A wire network of eight cells at flux 1/4 per square

· 1 1 · ·
2 1 3 4 ·
5 5 6 6 ·
7 5 5 8 8

Equal digits mark the unit squares of one cell, and thin wires follow the cells' outlines. With f = 1/4 flux quanta per square, bound the lowest eigenvalue λ of (−i d/ds − a)², where a is the vector potential along a wire and junctions are Kirchhoff. In a superconductor, λ sets the Little–Parks shift of Tc.

Bounds are rounded outwards (lower ones down, upper ones up). Percentages come from the printed bounds.

From the picture's lower left corner, the junctions are at A(1, 3), B(3, 3), C(0, 2), D(1, 2), E(2, 2), F(3, 2), G(4, 2), H(0, 1), I(3, 1), J(4, 1), K(1, 0), L(3, 0). A ring of length P whose flux is δ from an integer costs at least (2πδ/P)². Share out each wire's kinetic energy among rings:

cells enclosed | wires | P | flux | level | share | share×level ≥
2 | AC AD CD | 4 | 1/4 | π²/64 | 1/4 | 0.0385
3 | BE BF EF | 4 | 1/4 | π²/64 | 1/4 | 0.0385
7 | HK HK′ | 4 | 1/4 | π²/64 | 1/4 | 0.0385
8 | IJ IL JL | 6 | 1/2 | π²/36 | 1/4 | 0.0685
3, 4 | BE BG EF FG | 6 | 1/2 | π²/36 | 1/4 | 0.0685
5, 6 | CD CH DE EF FG GJ HK IJ IL KL | 12 | 3/2 | π²/144 | 1/4 | 0.0171
1, 3, 6 | AB AD BF DE EI FG GJ IJ | 12 | 3/2 | π²/144 | 1/2 | 0.0342
2, 5, 7 | AC AD CH DE EI HK′ IL KL | 12 | 3/2 | π²/144 | 1/4 | 0.0171
1, 2, 3, 5, 7 | AB AC BF CH EF EI HK′ IL KL | 16 | 5/2 | π²/256 | 1/4 | 0.0096
1, 2, 3, 4, 5, 6, 8 | AB AC BG CH GJ HK JL KL | 18 | 7/2 | π²/324 | 1/4 | 0.0076

No wire's shares may exceed 1 in all, and each wire collects share×level from every ring through it. The phase θ is for later.

wire | cells beside it | ℓ | θ = 2πf∫x dy | share used | cost per probability
AB | 1 | 4 | −π | 1 | 0.0342 + 0.0096 + 0.0076 = 0.0514
AC | 2 | 2 | 0 | 1 | 0.0385 + 0.0171 + 0.0096 + 0.0076 = 0.0728
AD | 1, 2 | 1 | −π/2 | 1 | 0.0385 + 0.0342 + 0.0171 = 0.0898
BE | 1, 3 | 2 | −π | 1/2 | 0.0385 + 0.0685 = 0.1070
BF | 3, 4 | 1 | −3π/2 | 1 | 0.0385 + 0.0342 + 0.0096 = 0.0823
BG | 4 | 2 | −2π | 1/2 | 0.0685 + 0.0076 = 0.0761
CD | 2, 5 | 1 | 0 | 1/2 | 0.0385 + 0.0171 = 0.0556
CH | 5 | 1 | 0 | 1 | 0.0171 + 0.0171 + 0.0096 + 0.0076 = 0.0514
DE | 1, 5 | 1 | 0 | 1 | 0.0171 + 0.0342 + 0.0171 = 0.0684
EF | 3, 6 | 1 | 0 | 1 | 0.0385 + 0.0685 + 0.0171 + 0.0096 = 0.1337
EI | 5, 6 | 2 | −π | 1 | 0.0342 + 0.0171 + 0.0096 = 0.0609
FG | 4, 6 | 1 | 0 | 1 | 0.0685 + 0.0171 + 0.0342 = 0.1198
GJ | 6 | 1 | −2π | 1 | 0.0171 + 0.0342 + 0.0076 = 0.0589
HK | 5, 7 | 2 | −π/2 | 3/4 | 0.0385 + 0.0171 + 0.0076 = 0.0632
HK′ | 7 | 2 | 0 | 3/4 | 0.0385 + 0.0171 + 0.0096 = 0.0652
IJ | 6, 8 | 1 | 0 | 1 | 0.0685 + 0.0171 + 0.0342 = 0.1198
IL | 5, 8 | 1 | −3π/2 | 1 | 0.0685 + 0.0171 + 0.0171 + 0.0096 = 0.1123
JL | 8 | 4 | −5π/2 | 1/2 | 0.0685 + 0.0076 = 0.0761
KL | 5 | 2 | 0 | 1 | 0.0171 + 0.0171 + 0.0096 + 0.0076 = 0.0514

The cheapest wire bounds the whole, so λ ≥ 0.0514, set by AB, CH and KL. From above, London's trial state has constant modulus. If its phase winds (1, 0, 0, 0, 1, 1, 0, 0) times around the cells, its loop currents 2πj obey Kirchhoff's equations, with lengths as resistances and winding − flux as the source:

8j₁ − j₂ − 2j₃ − j₅ = 1 − 3/4
−j₁ + 4j₂ − j₅ = −1/4
−2j₁ + 4j₃ − j₄ − j₆ = −1/4
−j₃ + 4j₄ − j₆ = −1/4
−j₁ − j₂ + 10j₅ − 2j₆ − 2j₇ − j₈ = 1 − 1
−j₃ − j₄ − 2j₅ + 6j₆ − j₈ = 1 − 1/2
−2j₅ + 4j₇ = −1/4
−j₅ − j₆ + 6j₈ = −1/2

Thus j ≈ (0.00318, −0.06695, −0.06831, −0.06958, −0.02099, 0.03999, −0.07300, −0.08017), and Σj×(right side) ≈ 0.1303. Times 4π², over the total length 32, this gives λ ≤ 0.1608. The windings (1, 0, 0, 0, 1, 1, 0, 1) give the next-lowest value, 0.1852.

Solving on each wire gives an exact count. The levels below k² number Σ⌊kℓ/π⌋ plus the negative pivots of the Hermitian matrix with diagonal Σ cot kℓ and off-diagonals −Σexp(iθ)/sin kℓ.

Here every kℓ is below π, so only the pivots count.

k | pivots, A to L | count
0.3629 | 3.88, 4.75, 5.78, 4.14, 5.02, 3.99, 3.92, 2.39, 5.41, 2.05, 1.31, 0.0055 | 0
0.363 | 3.88, 4.74, 5.77, 4.14, 5.02, 3.99, 3.91, 2.39, 5.41, 2.05, 1.31, −0.0037 | 1

The count gives 0.131696 ≤ λ ≤ 0.131769. The rings reach 39% of that upper bound, and London's exceeds it by 22%.

The three methods at this and other fields:

flux f | rings' bound, best shares | λ | London's bound | windings
1/20 | 0.0223 | 0.0412 to 0.0413 | 0.0424 | (0, 0, 0, 0, 0, 0, 0, 0)
1/10 | 0.0399 | 0.0785 to 0.0786 | 0.0907 | (0, 0, 0, 0, 1, 0, 0, 0)
1/5 | 0.0363 | 0.113 to 0.114 | 0.150 | (1, 0, 0, 0, 1, 1, 0, 0)
1/4 | 0.0521 | 0.131696 to 0.131769 | 0.161 | (1, 0, 0, 0, 1, 1, 0, 0)
3/10 | 0.0627 | 0.172 to 0.173 | 0.197 | (1, 0, 0, 0, 1, 1, 0, 1)
2/5 | 0.0403 | 0.144 to 0.145 | 0.272 | (1, 0, 1, 0, 2, 1, 0, 1)
1/2 | 0.0538 | 0.110 to 0.111 | 0.288 | (2, 0, 0, 1, 2, 1, 1, 1)